Consistent marginals for a spin-½ Heisenberg strip with three sites, one square and three pentagons per cell

Each cell n ∈ ℤ has spins aₙ, bₙ and cₙ of length ½ (ħ = 1), and

H = Σₙ [aₙ·bₙ + bₙ·cₙ₊₁ + 0.75 aₙ·cₙ + 0.25 cₙ·aₙ₊₁ + cₙ·aₙ₊₂].

Bound the ground-state energy per cell, e, by requiring a cluster's density matrix to look translation invariant.

Gaps and percentages come from the printed, rounded numbers, unless stated otherwise.

On the consecutive sites b₁, c₁, a₂, b₂, c₂, a₃ (written b₁…a₃), sharing each term equally among its copies gives

K = a₂·b₂ + b₁·c₂ + (3/4) a₂·c₂ + (1/8) (c₁·a₂ + c₂·a₃) + c₁·a₃,

whose translates add up to H. The sectors of K begin at −2.31634 for total spin 0 (5 multiplets), −1.575 for 1 (9), −0.557 for 2 (5) and 1 for 3 (1). So e ≥ −2.3164 (bounds are verified and rounded outwards). Averaged over translations, the true state has the same reduced density matrix (marginal) on b₁c₁a₂ and b₂c₂a₃, and minimizing ⟨K⟩ under that condition raises the bound to −2.2591. To see what matters, each row below requires one more operator to have the same mean on all its copies in the cluster. Each was picked for its gain and simplicity, from up to 13 tried at that step.

operator | copies' means in the previous optimal density matrix | e ≥ | part of the full gain so far
bₙ·cₙ | −0.03, 0.14 | −2.2711 | 79%
cₙ·aₙ₊₁ | −0.016, 0.059 | −2.2591 | 100%

The multipliers of these conditions add terms that cancel between translates. Rounded, they give the certificate

K′ = a₂·b₂ + b₁·c₂ + 0.75 a₂·c₂ − 0.25 c₁·a₂ + 0.5 c₂·a₃ + c₁·a₃ − 0.75 b₁·c₁ + 0.75 b₂·c₂.

The sectors of K′ begin at −2.26105 for total spin 0, −1.613 for 1, −0.879 for 2 and 1 for 3. The lowest is a root of 512λ⁴ + 1472λ³ + 408λ² − 723λ − 87. So e ≥ −2.2611. The last row's −2.2591 uses the multipliers before rounding, in a separate certificate.

On c₁…c₃, equal shares give −1.897, and equal marginals on c₁…c₂ and c₂…c₃ give −1.671.

operator | copies' means in the previous optimal density matrix | e ≥ | part of the full gain so far | lost if only this row is dropped (from unrounded values)
aₙ·cₙ | −0.71, −0.06 | −1.687 | 93% | 84%
cₙ·aₙ₊₁ | 0.06, −0.07 | −1.680 | 96% | 3%
cₙ·cₙ₊₁ | 0.10, −0.02 | −1.674 | 99% | 3%

Rounded, the multipliers of these conditions give

K″ = 0.5 a₂·b₂ + 0.5 a₃·b₃ + b₂·c₃ + 0.75 a₃·c₃ + 0.2 c₁·a₂ + 0.05 c₂·a₃ + c₁·a₃ + 0.05 c₁·c₂ − 0.05 c₂·c₃.

The sectors of K″ begin at −1.682 for total spin ½, −1.680 for 3/2, −0.682 for 5/2 and 1 for 7/2. So e ≥ −1.682. The last row's −1.674 uses the multipliers before rounding, and the full −1.671 uses all the conditions, in separate certificates.

Matrix-product states of bond dimension χ give e ≤ −1.121 (χ = 2), −1.290 (χ = 4), −1.384 (χ = 8), −1.401 (χ = 16) and −1.409 (χ = 32). The best product state found has −0.875, so the correlation energy is about 0.534. The table's three lower bounds impose no condition, equal means for the terms of H, and equal marginals. The gap from the third to −1.409 is given relative to the correlation energy.

best cluster tried of each length | states | no condition | terms of H | marginals | gap | time
b₁…a₃ | 64 | −2.3164 | −2.3164 | −2.2591 | 159% | 0.04 s
c₁…c₃ | 128 | −1.897 | −1.679 | −1.671 | 49% | 0.03 s
b₁…c₃ | 256 | −1.757 | −1.678 | −1.670 | 49% | 0.07 s
b₁…a₄ | 512 | −1.583 | −1.578 | −1.556 | 28% | 0.1 s
b₁…b₄ | 1024 | −1.641 | −1.575 | −1.540 | 25% | 0.3 s
a₁…b₄ | 2048 | −1.628 | −1.547 | −1.492 | 16% | 1 s
a₁…c₄ | 4096 | −1.651 | −1.521 | −1.472 | 12% | 9 s

Hence −1.472 ≤ e ≤ −1.409. The lower bound comes from the marginals on a₁…c₄, by a separate certificate that is not printed. On a₁…c₄, operators outside H close 44% of the gap left at −1.521.

uncertified mean | optimum on 6 spins | on 12 | trial state
aₙ·bₙ | −0.746 | −0.450 | −0.436
bₙ·cₙ₊₁ | −0.746 | −0.451 | −0.434
aₙ·cₙ | −0.038 | −0.252 | −0.258
cₙ·aₙ₊₁ | 0.036 | 0.098 | 0.103
cₙ·aₙ₊₂ | −0.746 | −0.406 | −0.372
bₙ·cₙ | 0.036 | 0.139 | 0.143

The optimum has entropy under 0.01 bits on b₁…a₃ but 2.98 on b₁c₁a₂, a drop that no translation-invariant state can have. On a₁…c₄ the drop is 1.0 bits.

With coefficient g on O = aₙ·bₙ + bₙ·cₙ₊₁ + cₙ·aₙ₊₂, equal marginals within b₁…b₄ and freshly optimized trial states with χ ≤ 16 give:

g | e ≥ | e ≤ | product state | gap | ⟨O⟩ at the optimum | in the trial state
0.25 | −0.646 | −0.632 | −0.344 | 4.9% | −0.596 | −0.528
0.5 | −0.870 | −0.827 | −0.500 | 13% | −1.131 | −0.988
1 | −1.540 | −1.401 | −0.875 | 26% | −1.444 | −1.230
1.5 | −2.274 | −2.029 | −1.250 | 31% | −1.482 | −1.275
2 | −3.017 | −2.670 | −1.625 | 33% | −1.491 | −1.289